7 to 43 fermions held together by a power-law potential in two dimensions

N identical fermions move in the two-dimensional continuum at zero total momentum, with H = Σpᵢ²/2m + Σv(rᵢⱼ) over all pairs and v(r) = r⁶. Units are ħ = m = 1. They have four spin states. Bound the bottom E of the spectrum when these hold 2 + 2 + 2 + 1, 3 + 3 + 3 + 3, 9 + 9 + 8 + 8 or 11 + 11 + 11 + 10 particles.

Bounds are rounded outwards (lower ones down, upper ones up), with each boson energy in the summary rounded up. Gaps come from the printed numbers.

Pairs. At zero total momentum H is the sum over pairs of ap² + v with a = 2/N (Hall–Post), so an even pair is above that operator's lowest even level, and an odd pair above its lowest odd one. Even pairs outnumber odd ones by at most Σ(column − row) over the Young diagram whose columns are the spin populations.
Stars. H is also half the sum, over each choice of a central particle, of the others moving independently around it in ap² + v with a = 1/(N − 1) (Lévy-Leblond). They must fill its levels by Pauli's rule. Let Fₙ be the sum of the lowest n states; labels such as 1p count the levels within a partial wave. A spin state with n particles then contributes [(N − n)Fₙ + nFₙ₋₁]/2.
Upper bounds come from determinants of oscillator orbitals, the lowest being exp(−r²/2s), filled in the order x, y, xx, xy, …. With Q quanta, their internal kinetic energy is (Q + (N − 1))/2s, and their potential energy is a sum of Talmi integrals Iₖ, the means of v in the densities r²ᵏ exp(−r²/2s). As v is convex in r², any tangent α + λr² lies below it, and that solvable problem bounds E from the same side (envelope theory).

N = 2 + 2 + 2 + 1. At a = 2/7 the even and odd levels are at least 1.019 and 2.461. The diagram gives 6, so on average at least 7.5 of the 21 pairs are odd, and E ≥ 13.5 × 1.019 + 7.5 × 2.461 ≥ 32.21. At a = 1/6 the lowest states are at or above 0.680 (1s) and 1.642 (1p ×2), so E ≥ 7.5 F₂ + 6 F₁ = 7.5 × 2.322 + 6 × 0.680 ≥ 21.49. The determinant has Q = 3 and ⟨H⟩ = 4.5/s + (51/4)I₀ + 6I₁ + (9/4)I₂. At s = 0.152, I₀, I₁, … ≈ 0.1686, 0.6743, 1.686, so ⟨H⟩ ≈ 29.61 + 9.99 and E ≤ 39.60. The tangent at r = 0.825 has α ≈ −0.6306 and λ ≈ 1.390, so E ≥ 21α + 9√(14λ) ≥ 26.45.

N = 3 + 3 + 3 + 3. At a = 1/6 the even and odd levels are at least 0.680 and 1.642. The diagram gives 6, so at least 30 of the 66 pairs are odd, and E ≥ 36 × 0.680 + 30 × 1.642 ≥ 73.7. At a = 1/11 the lowest states are at or above 0.432 (1s) and 1.042 (1p ×2), so E ≥ 18 F₃ + 6 F₂ = 18 × 2.516 + 6 × 1.474 ≥ 54.1. The determinant has Q = 8 and ⟨H⟩ = 9.5/s + 30I₀ + 24I₁ + 12I₂. At s = 0.128, I₀, I₁, … ≈ 0.1007, 0.4027, 1.007, so ⟨H⟩ ≈ 74.2 + 24.8 and E ≤ 99.0. The tangent at r = 0.799 has α ≈ −0.5204 and λ ≈ 1.223, so E ≥ 66α + 19√(24λ) ≥ 68.5.

N = 9 + 9 + 8 + 8. At a = 1/17 the even and odd levels are at least 0.3116 and 0.7523. The diagram gives −79, so at least 320 of the 561 pairs are odd, and E ≥ 241 × 0.3116 + 320 × 0.7523 ≥ 315.8. At a = 1/33 the lowest states are at or above 0.1895 (1s), 0.4574 (1p ×2), 0.7859 (1d ×2), 0.8676 (2s), 1.1657 (1f ×2) and 1.3104 (2p ×2), so E ≥ 25 F₉ + 35 F₈ + 8 F₇ = 25 × 7.1855 + 35 × 5.8751 + 8 × 4.7094 ≥ 422.9. The determinant has Q = 62 and ⟨H⟩ ≈ 47.5/s + (4.508×10⁵) s³. At s = 0.077, ⟨H⟩ ≈ 616.9 + 205.8 and E ≤ 822.7. The tangent at r = 0.797 has α ≈ −0.51260 and λ ≈ 1.2105, so E ≥ 561α + 95√(68λ) ≥ 574.3.

N = 11 + 11 + 11 + 10. At a = 2/43 the even and odd levels are at least 0.2613 and 0.6308. The diagram gives −147, so at least 525 of the 903 pairs are odd, and E ≥ 378 × 0.2613 + 525 × 0.6308 ≥ 429.9. At a = 1/42 the lowest states are at or above 0.1581 (1s), 0.3817 (1p ×2), 0.6559 (1d ×2), 0.7241 (2s), 0.9728 (1f ×2), 1.0936 (2p ×2) and 1.3275 (1g ×2), so E ≥ 48 F₁₁ + 33 F₁₀ + 5 F₉ = 48 × 8.4177 + 33 × 7.0902 + 5 × 5.9966 ≥ 668.0. The determinant has Q = 92 and ⟨H⟩ ≈ 67/s + (9.8825×10⁵) s³. At s = 0.0689, ⟨H⟩ ≈ 972.42 + 323.24 and E ≤ 1295.7. The tangent at r = 0.795 has α ≈ −0.504932 and λ ≈ 1.19837, so E ≥ 903α + 134√(86λ) ≥ 904.3.

Summary. The first bound puts every pair in the even level. The gap is between the best lower bound and the upper one, relative to the trial state's kinetic energy.
N | no Pauli rule | parity | stars | envelope | upper bound | gap
2 + 2 + 2 + 1 | 21.39 | 32.21 | 21.49 | 26.45 | 39.60 | 25% (parity)
3 + 3 + 3 + 3 | 44.8 | 73.7 | 54.1 | 68.5 | 99.0 | 34% (parity)
9 + 9 + 8 + 8 | 174.8 | 315.8 | 422.9 | 574.3 | 822.7 | 40% (envelope)
11 + 11 + 11 + 10 | 235.9 | 429.9 | 668.0 | 904.3 | 1295.7 | 40% (envelope)
Subtracting the energy of a Gaussian state of as many bosons proves that antisymmetry costs at least 32.21 − 22.54 = 9.67 for N = 7, 73.7 − 47.3 = 26.4 for N = 12, 574.3 − 184.1 = 390.2 for N = 34 and 904.3 − 248.4 = 655.9 for N = 43.